Temple's bound for an excited level of H₈⁷⁺ as a piece of the honeycomb lattice

Nuclei 1–8, each of charge 1, are fixed in the xy plane at (0,2), (2,2), (3,1), (3,3), (5,1), (5,3), (6,0) and (6,4), with x in units of 0.5 and y in units of 0.5√3. An electron in ℝ³, at distances r₁, …, r₈ from them, has H = −½Δ − 1/r₁ − … − 1/r₈ in atomic units. We enclose the lowest level E that transforms like z under C₂v, about the centroid, from a trial function's mean ⟨H⟩ and variance σ².

Bounds are rounded outwards (lower ones down, upper ones up), and gaps come from the printed numbers. Each basis's ⟨H⟩ and Eckart's numerator are rounded up, and ρ and Eckart's denominator down.

The point group C₂v makes the sites within {3,4}, {5,6} and {7,8} equivalent. The distances, which the sums use unrounded, are
site | to 1 | to 2 | to 3 | to 4 | to 5 | to 6 | to 7 | to 8 | others' charge/distance, summed
1 | 0 | 1 | 1.73 | 1.73 | 2.65 | 2.65 | 3.46 | 3.46 | 3.49
2 | 1 | 0 | 1 | 1 | 1.73 | 1.73 | 2.65 | 2.65 | 4.91
3 | 1.73 | 1 | 0 | 1.73 | 1 | 2 | 1.73 | 3 | 4.57
5 | 2.65 | 1.73 | 1 | 2 | 0 | 1.73 | 1 | 2.65 | 4.41
7 | 3.46 | 2.65 | 1.73 | 3 | 1 | 2.65 | 0 | 3.46 | 3.24

All trial functions below have E's symmetry. If ρ is at most the next level of that symmetry, then ⟨(H−E)(H−ρ)⟩ ≥ 0, so E ≥ ⟨H⟩ − σ²/(ρ − ⟨H⟩) once ⟨H⟩ < ρ. Birman–Schwinger with N Sturmian shells on each of the 8 sites and a bounded tail certifies these floors under the first three such levels:
N | lowest | second | third | time
2 | −4.46 | −4.17 | −3.96 | 20 ms
4 | −3.39 | −2.65 | −2.15 | 20 ms
6 | −3.33 | −2.52 | −2.01 | 40 ms
8 | −3.32 | −2.50 | −1.99 | 0.1 s
12 | −3.32 | −2.50 | −1.99 | 1.8 s
13 | −3.315 | −2.497 | −1.988 | 2.8 s
So take ρ = −2.5.

Now give each site Gaussians with exponents 0.025×2.5ʲ, j = 0–16 for p, 0–7 for d and 2–5 for f, and keep their combinations of that symmetry; the interval integrals take 22 s. Temple uses the Ritz vector, and Lehmann's bound is Temple's maximized over the basis, which grows in j or in angular momentum, whichever gives the smaller σ². The split is the percentage of σ² within 0.08 of a site, from 0.08 to 0.8, and beyond 0.8 (uncertified).
basis | size | ⟨H⟩ | σ² ≤ | split | Temple | Lehmann | its gap/(−E)
p, j≤4 | 25 | −3.293 | 0.108 | 1/49/50 | −3.43 | −3.42 | 3.8%
pd, j≤4 | 65 | −3.3100 | 0.0549 | 1/75/24 | −3.378 | −3.373 | 1.9%
pd, j≤6 | 91 | −3.31426 | 0.00619 | 10/57/33 | −3.3219 | −3.3217 | 0.22%
pd, j≤8 | 109 | −3.31429 | 0.00315 | 5/31/64 | −3.3182 | −3.3179 | 0.11%
pdf, j≤8 | 161 | −3.314580 | 0.000394 | 48/25/27 | −3.31507 | −3.31504 | 0.014%
pdf, j≤11 | 176 | −3.314580 | 0.000158 | 3/30/67 | −3.31478 | −3.31475 | 0.0051%
pdf, j≤16 | 201 | −3.314580 | 0.000155 | 2/31/67 | −3.31478 | −3.31475 | 0.0051%
In the last row Temple's bound is 0.000155/0.815 ≈ 0.00019 under ⟨H⟩, and beats the Sturmian floor −3.315.

Raising the top exponent from 38 to 596 divides σ² by 2.5 and lifts Temple's bound by 0.00029, while the unrounded ⟨H⟩ moves by 4×10⁻⁷.

Leaving out some of the 201 functions moves the two unrounded bounds as follows:
left out | ⟨H⟩ rises by | Lehmann falls by
j>8 | 4.0×10⁻⁷ | 0.00029
exponents up to 0.0625 | 3.9×10⁻⁶ | 2.1×10⁻⁵
d | 0.00059 | 0.0061
f | 0.00029 | 0.0028
those on {1} | 5.2×10⁻⁵ | 0.00048
those on {2} | 0.00064 | 0.0037
those on {3,4} | 0.00099 | 0.014
those on {5,6} | 0.0015 | 0.0045
those on {7,8} | 4.7×10⁻⁵ | 0.00049

The second level's floor from N = 2, −4.17, is under E itself and can't serve as ρ. With ρ = −2.65 from N = 4, Temple's last gap would be 0.00023 in place of 0.00019. Lehmann's method with two levels under ρ = −1.99 gives E ≥ −3.31468. Its floor for the second level of this symmetry, with the second Ritz value, puts that level in [−2.49669, −2.49653], which is [0.81789, 0.81815] above E. By Eckart's inequality, at most (⟨H⟩ − E)/(ρ − E) ≤ 0.00010/0.814 ≤ 0.00013 of the last Ritz vector's squared norm lies outside the true state. Altogether −3.31468 ≤ E ≤ −3.31458.